Classical spins with Dzyaloshinskii–Moriya terms on the kagome lattice, with J₁, D₁ and J₂

The infinite kagome lattice consists of the integer points (x, y) with x and y not both even, with metric R² = x² + xy + y². Each site has a classical unit vector S in three dimensions, and each pair of class 1 has the energy J₁ S·S′ + D₁ n·(S×S′) and each pair of class 2 has the energy J₂ S·S′. For the separation (x, y) from S to S′, n is the shortest integer vector along (x + y, −x, −y).

class | R² | example | pairs per site
1 | 1 | (1,0) to (0,1) | 2
2 | 3 | (−1,0) to (0,1) | 2

Bound the ground-state energy per site, E₀, for (J₁, D₁, J₂) = (6, 2, −3), (2, 6, −1), (−6, 4, −1) and (−4, 5, −2).

Decimal bounds are rounded outwards (lower ones down, upper ones up). Gaps come from the printed bounds.

The Luttinger–Tisza method relaxes |S| = 1 on every site to ⟨|S|²⟩ = 1 on average. The energy is then a quadratic form in Fourier modes, so E₀ ≥ min λ(k), where λ is the lowest eigenvalue of Λ = ½ Σ M e^(ik·r), summed over the separations r from one sublattice to another, with M the matrix of a bond S·MS′. Here k·r = ux + vy, and the sublattices are those of (0,1), (1,0) and (1,1). The nonzero upper entries are
Λ(1x,2x) = Λ(1y,2y) = Λ(1z,2z) = J₁ cos(u−v) + J₂ cos(u+v)
Λ(1x,2y) = Λ(1x,2z) = D₁ i sin(u−v)
Λ(1x,3x) = Λ(1y,3y) = Λ(1z,3z) = J₁ cos u + J₂ cos(u−2v)
Λ(1x,3z) = Λ(1y,3z) = D₁ i sin u
Λ(1y,2x) = Λ(1z,2x) = −D₁ i sin(u−v)
Λ(1z,3x) = Λ(1z,3y) = −D₁ i sin u
Λ(2x,3x) = Λ(2y,3y) = Λ(2z,3z) = J₁ cos v + J₂ cos(2u−v)
Λ(2x,3y) = Λ(2z,3y) = −D₁ i sin v
Λ(2y,3x) = Λ(2y,3z) = D₁ i sin v

Symmetric points of the zone, with some exact eigenvalues, are:
k₁ = (0°, 0°): −J₁ − J₂ (×6), 2J₁ + 2J₂ (×3)
k₂ = (90°, 0°): J₁ − J₂, J₂ − J₁, and seven more
k₃ = (−60°, 60°): (J₁ − 2J₂)/2, and eight more

For (6, 2, −3), the largest singular value of M is √44 in class 1 and 3 in class 2, so term by term E₀ ≥ −2·√44 − 2·3 ≥ −19.27.
In floating point, λ = −3, −9.4543, −12.3274 at the symmetric points. The least found is −12.3274, at k₃. A grid of N steps along each reciprocal period misses at most B(2π/N)²/8, where B sums bounds on Λ's second derivatives in those phases. With B = 25/2, the grids N = 8, 64, 8192 (refined only where needed, in interval arithmetic) have the least λ = −12.1183, −12.3249, −12.32738, and so prove E₀ ≥ −13.09, −12.340, −12.3274, in 0.2 s.
Noncoplanar spins, optimized in the 18-site cell with periods (2,2), (6,−6) (directions not listed), have energies per site, coupling by coupling, of (−5.91538, −0.33940, −5.91329) and E ≤ −12.1680. So −12.3274 ≤ E₀ ≤ −12.1680. Relative to the size of the upper bound, the gaps were 58% (terms) and 1.3% (Luttinger–Tisza).

For (2, 6, −1), the largest singular value of M is √76 in class 1 and 1 in class 2, so term by term E₀ ≥ −2·√76 − 2·1 ≥ −19.44.
Here λ = −1, −11.5916, −10.6271 at the symmetric points. The least found is −11.5916, at k₂. With B = 12, the grids N = 8, 64, 8192 each have the least λ = −11.5916, and so prove E₀ ≥ −12.52, −11.607, −11.5917, in 0.2 s. The eigenvector at (90°, 0°) would need |S|² = (1.50, 0.75, 0.75) on the sublattices.
Noncoplanar spins, optimized in the 12-site cell with periods (4,0), (0,4) (directions not listed), have energies (0.4701, −11.5884, 0.1383) and E ≤ −10.9800. So −11.5917 ≤ E₀ ≤ −10.9800. The gaps were 77% (terms) and 5.6% (Luttinger–Tisza).

For (−6, 4, −1), the largest singular value of M is √68 in class 1 and 1 in class 2, so term by term E₀ ≥ −2·√68 − 2·1 ≥ −18.50.
Here λ = −14, −10.2294, −9.3907 at the symmetric points. The least found is −15.7520, at k = (30.2°, 0°). With B = 13, the grids N = 8, 64, 8192 have the least λ = −15.6374, −15.75135, −15.75196, and so prove E₀ ≥ −16.64, −15.768, −15.7520, in 2 s. The eigenvector there would need |S|² in about the ratio 1 : 0.85 : 0.85 on the sublattices.
Noncoplanar spins, optimized in the 18-site cell with periods (2,0), (−6,12) (directions not listed), have energies (−10.9032, −3.3248, −1.4853) and E ≤ −15.7133. So −15.7520 ≤ E₀ ≤ −15.7133. The gaps were 18% (terms) and 0.25% (Luttinger–Tisza).

For (−4, 5, −2), the largest singular value of M is √66 in class 1 and 2 in class 2, so term by term E₀ ≥ −2·√66 − 2·2 ≥ −20.25.
Here λ = −12, −10.6485, −9.6825 at the symmetric points. The least found is −14.5787, at k = (20.9°, −20.9°). With B = 27/2, the grids N = 8, 64, 8192 have the least λ = −14.5642, −14.5784, −14.57869, and so prove E₀ ≥ −15.7, −14.595, −14.5787, in 3 s. The eigenvector there would need |S|² = (1.12, 1.12, 0.76) on the sublattices.
Noncoplanar spins, optimized in the 27-site cell with periods (2,2), (−8,10) (directions not listed), have energies (−7.0194, −4.7667, −2.6490) and E ≤ −14.4351. So −14.5787 ≤ E₀ ≤ −14.4351. The gaps were 40% (terms) and 0.99% (Luttinger–Tisza).